Bose–Hubbard model on the two-leg ladder at fixed chemical potential: moment bootstrap

Each site of the infinite two-leg ladder holds any number of bosons, n = b†b. A site has 2 leg bonds and 1 rung bond.
H = −Σ_leg (b_i†b_j + h.c.) − ¼ Σ_rung (b_i†b_j + h.c.) + ¾ Σ n_i(n_i − 1).
Bound e, the lowest energy per site over all particle numbers.

Bounds and proved ranges are rounded outwards (lower ends down, upper ends up). Gaps come from the rounded bounds.

For a first lower bound, dropping (b_i − b_j)†(b_i − b_j) ≥ 0 from every bond leaves ¾n(n − 1) − (9/4)n on each site. For n = 0, 1, 2, … this convex function starts 0, −9/4, −3, −9/4, 0, so e ≥ −3.

Trial states give the upper bounds −2.0092 from a mean-field product with ⟨n⟩ = 1.71 and |⟨b⟩| = 1.27; −2.0593 from a product of clusters of 4 sites; −2.0516, −2.0901, −2.0957 and −2.0964 from matrix-product states of bond dimension 2, 4, 8 and 12.

The bootstrap works with the moments of a large periodic lattice's ground state, which stays a ground state when averaged over the space group, complex conjugation and the global phase. Let 1 be a neighbour of site 0 across a leg bond and 2 be a neighbour across a rung bond, and average over the choices. Then
e = ¾⟨b†²b²⟩ − 2⟨b₀†b₁⟩ − ¼⟨b₀†b₂⟩.
Minimizing this under constraints that the ground state obeys gives a lower bound. For any operators O, the matrix ⟨O†O′⟩ is positive (positivity), and ⟨[H, O]⟩ = 0 (stationarity). As no O can lower the energy, the matrix G(O, O′) = ½⟨O†[H, O′] + O′†[H, O]⟩ is positive too (stability). For example,
G(b, b) = −(3/2)⟨b†²b²⟩ + 2⟨b₀†b₁⟩ + ¼⟨b₀†b₂⟩
G(b†, b†) = 3⟨n⟩ + (3/2)⟨b†²b²⟩ − 2⟨b₀†b₁⟩ − ¼⟨b₀†b₂⟩
G(n, n) = 2⟨b₀†b₁⟩ + ¼⟨b₀†b₂⟩
G(b², b²) = −(3/2)⟨b†²b²⟩ − 3⟨b†³b³⟩ + 4⟨b₀†²b₀b₁⟩ + ½⟨b₀†²b₀b₂⟩
G(b†b², b†b²) = −(3/2)⟨b†²b²⟩ − (9/2)⟨b†³b³⟩ − (3/2)⟨b†⁴b⁴⟩ + 4⟨b₀†²b₀b₁⟩ + ½⟨b₀†²b₀b₂⟩ + 2⟨b₀†³b₀²b₁⟩ + ¼⟨b₀†³b₀²b₂⟩
G(b†², b†²) = 3 + 24⟨n⟩ + (39/2)⟨b†²b²⟩ + 3⟨b†³b³⟩ − 8⟨b₀†b₁⟩ − ⟨b₀†b₂⟩ − 4⟨b₀†²b₀b₁⟩ − ½⟨b₀†²b₀b₂⟩
G(b, b†b²) = −(3/2)⟨b†²b²⟩ − (3/2)⟨b†³b³⟩ + 2⟨b₀†²b₀b₁⟩ + ¼⟨b₀†²b₀b₂⟩

The first rung is positivity for the operators 1, b₀², b₀³, and b, b† and n on site 0 and its 3 neighbours. Later rungs add stationarity and stability, which grow with the moments in use, and these groups of operators with their adjoints (not counting any that the first rung has):
hops (6 operators): b_i†b_j, n_j on bonds at site 0
far (48 operators): b within seven steps
two-step (14 operators): b_i†b_k for two-step paths that contain site 0
cubics (32 operators): b_i, n_i b_i, n_i b_j, b_i†b_j² on the hops' bonds
pairs (13 operators): b_i², b_i b_j there
quartics (19 operators): b_i†²b_i², b_i†²b_i b_j, n_i n_j there
integers: ⟨O†(n₀ − m)(n₀ − m − 1)O′⟩ is positive, for m = 0…3 and O of degree 2 or less
Each dual certificate is checked in interval arithmetic. Its residual is controlled by a priori bounds ⟨b†ᵏbᵏ⟩ ≤ 2.5, 3.8, 7.3, 16, … for k = 1, 2, …, which follow from G(bᵏ, bᵏ) ≥ 0.

Each row keeps the earlier constraints. Where there was a choice, the first column shows the gap that each candidate would leave, and the best was taken. Gaps to −2.0964 are relative to the size of the best trial state's hopping energy, which is 3.72.
gap if added | added | moments | largest matrix | e ≥ | gap | seconds (other candidates excluded)
– | first rung | 11 | 5 | −3.0001 | 24% | 0.03
– | stationarity and stability | 17 | 5 | −3.0001 | 24% | 0.03
hops 4.7%, far 24%, two-step 12%, cubics 8.1%, pairs 24%, quartics 20%, integers 24% | hops | 67 | 11 | −2.2716 | 4.7% | 0.05
far 4.7%, two-step 3.1%, cubics 3.3%, pairs 4.2%, quartics 3.2%, integers 4.7% | two-step | 127 | 25 | −2.2127 | 3.1% | 0.07
far 2.9%, cubics 2.3%, pairs 2.6%, quartics 1.9%, integers 3.1% | quartics | 262 | 44 | −2.1655 | 1.9% | 0.2
far 1.6%, cubics 1.7%, pairs 1.8%, integers 1.9% | far | 306 | 44 | −2.1558 | 1.6% | 0.3
cubics 0.87%, pairs 1.6%, integers 1.6% | cubics | 887 | 44 | −2.1287 | 0.87% | 3
pairs 0.87%, integers 0.87% | pairs | 887 | 44 | −2.1287 | 0.87% | 3
– | integers | 895 | 44 | −2.1287 | 0.87% | 3
The last rung has 133 stationarity equations. Its gap is 2.6% without stability, 1.7% without far, 1.6% without quartics, 1.6% without cubics, 1.4% without two-step, 1.2% without hops, 0.91% without stationarity and still 0.87% without integers or without pairs.

Some optimal moments of the first and last rungs follow. They are uncertified, and quantities at an optimum use their unrounded values. Extremizing a moment on the last rung, with the energy held below the best trial state's, proves a range for it. A dash marks a first-rung moment that isn't in e.
moment | first rung | last rung | proved range
⟨n⟩ | 2.00 | 1.76 | 1.68 to 1.84
⟨b†²b²⟩ | 2.00 | 2.18 | 1.98 to 2.39
⟨b₀†b₁⟩ | 2.00 | 1.68 | 1.60 to 1.75
⟨b₀†b₂⟩ | 2.00 | 1.62 | 1.41 to 1.71
⟨n₀n₁⟩ | – | 2.87 | 2.62 to 3.12
⟨b†³b³⟩ | – | 1.84 | 1.55 to 2.11
At the last optimum, G(b, b†b²)² ≤ G(b, b) G(b†b², b†b²) reads 0.616² ≤ 0.494 × 3.06. The density is strictly between 1 and 2, which excludes a Mott insulator of integer filling. Maximizing e under the same constraints, with no trial state, gives e ≤ −0.4042. In all, −2.1287 ≤ e ≤ −2.0964. Fitted to the last rung's moments, the operator A ≈ b₀ + 0.25n₀b₀ − 0.59 Σ_leg b_j − 0.16 Σ_rung b_j + 0.031n₀ Σ_leg b_j + 0.01n₀ Σ_rung b_j − 0.045 Σ_leg n_j b_j − 0.017 Σ_rung n_j b_j has ⟨A†A⟩ = 0.0015 before rounding, against 1.8 for its first term alone, so its square is a nearly tight constraint.

With stationarity, stability, hops, two-step and quartics added, at other chemical potentials:
coefficient of Σ n | e ≥ | trial state's e | ⟨n⟩
3/4 | −1.035 | −0.981 | 0.96 to 1.38
3/8 | −1.551 | −1.489 | 1.21 to 1.65
−3/8 | −2.879 | −2.806 | 1.72 to 2.18
−3/4 | −3.690 | −3.610 | 1.99 to 2.44